Delsarte–Yudin bounds for 106 particles on the sphere S² with the softened repulsion 1/(r² + 0.04)

N = 106 classical particles lie on the unit sphere in ℝ³, and r is the chord between two. The energy E sums 1/(r² + 0.04) over all 5565 pairs, and E₀ is its minimum.

Bounds are rounded outwards (lower ones down, upper ones up). Gaps come from the printed bounds.

With t = x·y = 1 − r²/2, a pair has f(t) = 1/(2.04 − 2t). The zonal polynomials of S² are P₁ = t, P₂ = (3t² − 1)/2, P₃ = (5t³ − 3t)/2, P₄ = (35t⁴ − 30t² + 3)/8, P₅ = (63t⁵ − 70t³ + 15t)/8, P₆ = (231t⁶ − 315t⁴ + 105t² − 5)/16, … By the addition theorem, each structure factor S_k = 1 + (1/53) Σ_pairs P_k(t) is a sum of squares. For h = Σ c_k P_k,
E = 5618 c₀ − 53 h(1) + Σ_pairs (f − h) + 53 Σ_(k≥1) c_k S_k,
so E₀ ≥ 5618 c₀ − 53 h(1) if h ≤ f and c₁, c₂, … ≥ 0.

Where should h touch f? The uniform moments are ⟨t^j⟩ = 0, 1/3, 0, 1/5, 0, 1/7, 0, 1/9, 0, … If S₁ to S_m vanished, a particle's 105 partners would have Σ t^j = 106⟨t^j⟩ − 1 = −1, 103/3, −1, 101/5, −1, 99/7, −1, 97/9, −1, … up to j = m. Rule m, the Gauss or Radau quadrature for these sums, puts w partners at each root t of a polynomial. As f's derivatives are nonnegative, its Hermite interpolant there is an h ≤ f. Each has c_k ≥ 0, and proves E₀ ≥ 53 Σ w f. The last column is the rule's own 1 + Σ w P_(m+1)(t), which no real configuration can make negative. The table skips some m, and its entries are calculated from the unrounded t and w.
m | polynomial | t (w) | f(t) | lower bound | S_(m+1)
1 | 105t + 1 | −0.010 (105) | 0.4857 | 2702 | −51
2 | (t + 1)(78t − 25) | −1 (26.24), 0.321 (78.76) | 0.2475, 0.7148 | 3327 | −57
3 | 153t² + 3t − 50 | −0.582 (52.47), 0.562 (52.53) | 0.3122, 1.092 | 3907 | −39
4 | (t + 1)(125t² − 47t − 25) | −1 (11.66), −0.297 (53.77), 0.673 (39.57) | 0.2475, 0.3796, 1.441 | 4257 | −42
5 | 485t³ + 15t² − 285t − 3 | −0.777 (29.13), −0.011 (46.62), 0.757 (29.25) | 0.2782, 0.4852, 1.898 | 4570 | −32
7 | 1575t⁴ + 70t³ − 1320t² − 30t + 129 | −0.863 (18.22), −0.348 (34.17), 0.325 (34.18), 0.841 (18.42) | 0.2656, 0.3656, 0.7191, 2.796 | 4952 | −28
12 | degree 7 | −1 (2.13), −0.856 (12.46), −0.546 (19.85), −0.132 (23.3), 0.304 (22.16), 0.676 (16.7), 0.916 (8.41) | 0.2475, 0.2665, 0.3192, 0.4339, 0.6981, 1.455, 4.792 | 5318.8 | −21
17 | degree 9 | −0.970 (4.05), −0.846 (9.01), …, 0.544 (13.9), 0.775 (10.42), 0.931 (6.05) | 0.2512, 0.2680, …, 1.050, 2.040, 5.641 | 5374.55 | −5.1
18 | degree 10 | −1 (0.91), −0.938 (5.51), …, 0.551 (13.48), 0.777 (10.24), 0.932 (6.02) | 0.2475, 0.2554, …, 1.067, 2.057, 5.654 | 5375.01 | 5.5
At m = 19, the rule has a root outside (−1, 1). Rule 18 has S₂₀ = 21, S₂₁ = −6.7, S₂₂ = −5.8, S₂₃ = 1.3, S₂₄ = −0.94.

For an explicit h of degree 5, round the nodes to −0.8, −0.8, 0, 0, 0.8, 0.8 (doubled where h is tangent). Calculated unrounded and shown to 5 decimals, f's divided differences are
order 0: 0.27473, 0.27473, 0.4902, 0.4902, 2.27273, 2.27273
order 1: 0.15095, 0.26934, 0.48058, 2.22816, 10.33058
order 2: 0.14799, 0.26406, 2.18447, 10.12802
order 3: 0.14509, 1.20026, 9.92943
order 4: 0.65948, 5.45573
order 5: 2.99765
h = 0.27473 + 0.15095(t + 0.8) + 0.14799(t + 0.8)² + 0.14509(t + 0.8)²t + 0.65948(t + 0.8)²t² + 2.99765(t + 0.8)²t²(t − 0.8)
= 0.4902 + 0.48058t − 0.7326t² − 0.71824t³ + 3.05761t⁴ + 2.99765t⁵
= 0.85752 + 1.33435 P₁ + 1.2588 P₂ + 1.045 P₃ + 0.69888 P₄ + 0.38065 P₅.
Here f − h = (t + 0.8)²t²(t − 0.8)² f⁽⁶⁾(ξ)/720 ≥ 0, h(1) = 5.5752 and E₀ ≥ 4522.

Rule 18 violates S₂₁ ≥ 0. Linear programs go further, with h ≤ f proved in interval arithmetic.
degree | k > 18 held at S_k ≈ 0 | nearest shells t (w) with w ≥ 0.01, uncertified | lower bound | next S_k ≤ −0.002 (k ≤ 46) | seconds
21 | 21 | 0.552 (13.44), 0.777 (10.22), 0.932 (6.02) | 5375.03 | S₂₂ = −12 | 0.1
22 | 21, 22 | 0.554 (13.28), 0.778 (10.18), 0.932 (6.01) | 5375.11 | S₂₃ = −12 | 0.06
23 | 21, 22, 23 | 0.558 (12.93), 0.778 (10.11), 0.932 (6) | 5375.21 | S₂₄ = −12 | 0.07
24 | 21, 22, 23, 24 | 0.566 (12.09), 0.779 (9.99), 0.932 (5.99) | 5375.33 | S₂₅ = −12 | 0.1
46 | 21, 22, 23, 24, 25, 26, 27, 28, 29, 30, 31, 35, 36, 37, 41, 42, 43, 44, 45, 46 | 0.741 (5.71), 0.804 (5.3), 0.932 (5.85) | 5376.29 | – | 0.2

The best of 1000 numerical descents has, numerically, the point group D2, 27 kinds of site and the Delaunay coordinations 5 (×12), 6 (×94), with t from −1 to 0.942. Its verified energy gives 5376.29 ≤ E₀ ≤ 5379.37. Random positions average 6421, so the correlation energy (the amount that the upper bound saves) is 1042. Relative to the correlation energy, the gap is 257% at degree 1, 197% at 2, 141% at 3, 108% at 4, 78% at 5, 41% at 7, 5.8% at 12, 0.46% at 17, 0.42% at 18, 0.42% at 21, 0.41% at 22, 0.40% at 23, 0.39% at 24 and 0.30% at 46.

Of the remaining gap of 3.08, Σ (f − h) supplies 49.3% (all shares are uncertified, and from unrounded values). Here the trial's pairs are assigned to the relaxed optimum's nearest shell in t, for the first 7 of 19:
r | partners, relaxed | partners, trial | share of gap
0.368 | 5.85 | 5.89 | 39.2%
0.627 | 5.30 | 5.21 | 3.2%
0.720 | 5.71 | 6.08 | 0.6%
0.935 | 9.51 | 9.09 | 0.2%
1.042 | 5.29 | 5.58 | under 0.1%
1.172 | 1.78 | 3.06 | under 0.1%
1.222 | 10.4 | 8.49 | under 0.1%
The S_k supply 50.7%, with 23.7% from those that the next table leaves out. Forbidding P_k at degree 46 adds the last column to the relative gap. A 0 means zero within the solvers' tolerance.
k | c_k | relaxed S_k | trial S_k | share of gap | loss
1 | 1.88 | 0 | 0 | 0% | 351%
2 | 2.05 | 0 | 3.5×10⁻⁵ | 0.1% | 234%
15 | 0.0490 | 0 | 0.12 | 9.8% | 1.5%
16 | 0.0215 | 0 | 0.051 | 1.9% | 0.67%
17 | 0.00816 | 0 | 0.13 | 1.9% | 0.21%
18 | 0 | 1.2 | 3.7 | 0% | 0
19 | 0 | 12 | 8.4 | 0% | 0
20 | 0 | 3.0 | 2.0 | 0% | 0
21 | 0.00389 | 0 | 0.63 | 4.3% | 0.067%
22 | 0.00501 | 0 | 0.49 | 4.3% | 0.070%
23 | 0.00785 | 0 | 0.35 | 4.7% | 0.067%

No slack term can exceed the gap, so a ground state has every r ≥ 0.15 (by interval bounds on the last f − h; the trial's least is 0.341) and S₁ ≤ 3.08/(53c₁) ≤ 0.031, or |Σx| ≤ 1.9.